Three lower bounds compared for a cosh-type well in three-dimensional hyperbolic space

A particle in three-dimensional hyperbolic space of curvature −1 has H = −∇² + V with V = 2 cosh⁴r + (1/2) cosh²r − 4 sech²r (ħ²/2m = 1), where r is the distance from a fixed point. E₀ is its lowest energy. Bound E₀ by a solvable potential, by a factorization and by Temple's inequality.

Bounds are rounded outwards (lower ones down, upper ones up), and energy variances are rounded up. Gaps, percentages and ratios of misses come from the rounded numbers as printed.

The ground state has no node, so work among radial states. Here ∇²ψ = ψ″ + 2ψ′ coth r, with weight sinh²r. Put y = sech²r ∈ (0, 1], so that y′ = −2y tanh r, tanh²r = 1 − y and V = 2/y² + 1/(2y) − 4y.

The Pöschl–Teller potential V₀ = −20y has levels eₙ = 1 − (3 − 2n)² for n < 3/2, and a continuum from 1. Since
  y²(V − V₀ − 95/6) = 2 + y/2 − 95y²/6 + 16y³ = (y − 5/8)²(2 + 16y) + (13/6)(y − 3/4)² ≥ 0
min–max gives E₀ ≥ −8 + 95/6 = 47/6.

For real W(r), integrating ‖ψ′ + Wψ‖² by parts gives H = A†A + U, with A = d/dr + W and U = V + div W − W², where div W = W′ + 2W coth r. As A†A ≥ 0, E₀ ≥ inf U, and a number lies under U if the difference can be written with no negative term. With W = (a/y + b) tanh r, U = (2 − a²)/y² + (a² − 2ab + 4a + 1/2)/y + 2ab − b² − a + 2b + (b² + b − 4)y, and inf U is largest near a = 1.41 and b = 2.29. For W = (7/(5y) + 23/10) tanh r,
  div W = 28/(5y) + 16/5 + 23y/10 and W² = 49/(25y²) + 112/(25y) − 23/20 − 529y/100
  U = 1/(25y²) + 81/(50y) + 87/20 + 359y/100
  y²(U − 231/25) = 1/25 + 81y/50 − 489y²/100 + 359y³/100 = (359/100)y(y − 7/10)² + (17/125)(y − 1/2)² + (3/500 − 31y/10000) ≥ 0
so E₀ ≥ 231/25 = 9.24.

Let E₁ be the next level in this sector. The Pöschl–Teller potential V₀ = −42y has levels eₙ = 1 − (5 − 2n)² for n < 5/2, and a continuum from 1. Since
  y²(V − V₀ − 223/8) = 2 + y/2 − 223y²/8 + 38y³ = 38y(y − 1/2)² + (81/8)(y − 4/9)² ≥ 0
min–max gives E₁ ≥ −8 + 223/8 = 159/8. If E₁ ≥ ρ, then (H − E₀)(H − ρ) ≥ 0, so a state of mean energy η < ρ and variance σ² gives Temple's bounds η − σ²/(ρ − η) ≤ E₀ ≤ η.

For ψ = φ = sech⁶r, (H + 24)ψ = (2/y² + 1/(2y) + 38y)φ. Averaging over the normalized φ², ⟨yⁿ⁺¹⟩/⟨yⁿ⟩ = 2(n + 5)/(2n + 13), so ⟨1/y⁴⟩ = 1155/128, ⟨1/y³⟩ = 231/64, ⟨1/y²⟩ = 33/16, ⟨1/y⟩ = 11/8, ⟨y⟩ = 10/13 and ⟨y²⟩ = 8/13. Then
  (ψ, (H + 24)ψ) = ⟨2/y² + 1/(2y) + 38y⟩ = 33/8 + 11/16 + 380/13 = 7081/208
  ‖(H + 24)ψ‖² = ⟨4/y⁴ + 2/y³ + 1/(4y²) + 152/y + 38 + 1444y²⟩ = 1155/32 + 231/32 + 33/64 + 209 + 38 + 11552/13 = 981297/832
so η = −24 + 7081/208 = 2089/208 and σ² = 981297/832 − (7081/208)² < 20.5. Thus E₀ ≥ 2089/208 − 20.5/(159/8 − 2089/208) > 7.95.

So 9.24 ≤ E₀ ≤ 10.05, a gap of 7.4% of the zero-point energy (10.9). Numerically (uncertified) E₀ ≈ 9.438. On the same scale the lower bounds 7.83, 9.24 and 7.95 miss it by 15%, 1.8% and 14%, and the upper by 5.6%. Here the factorization comes 1.488/0.198 ≈ 7.5 times closer than Temple's inequality.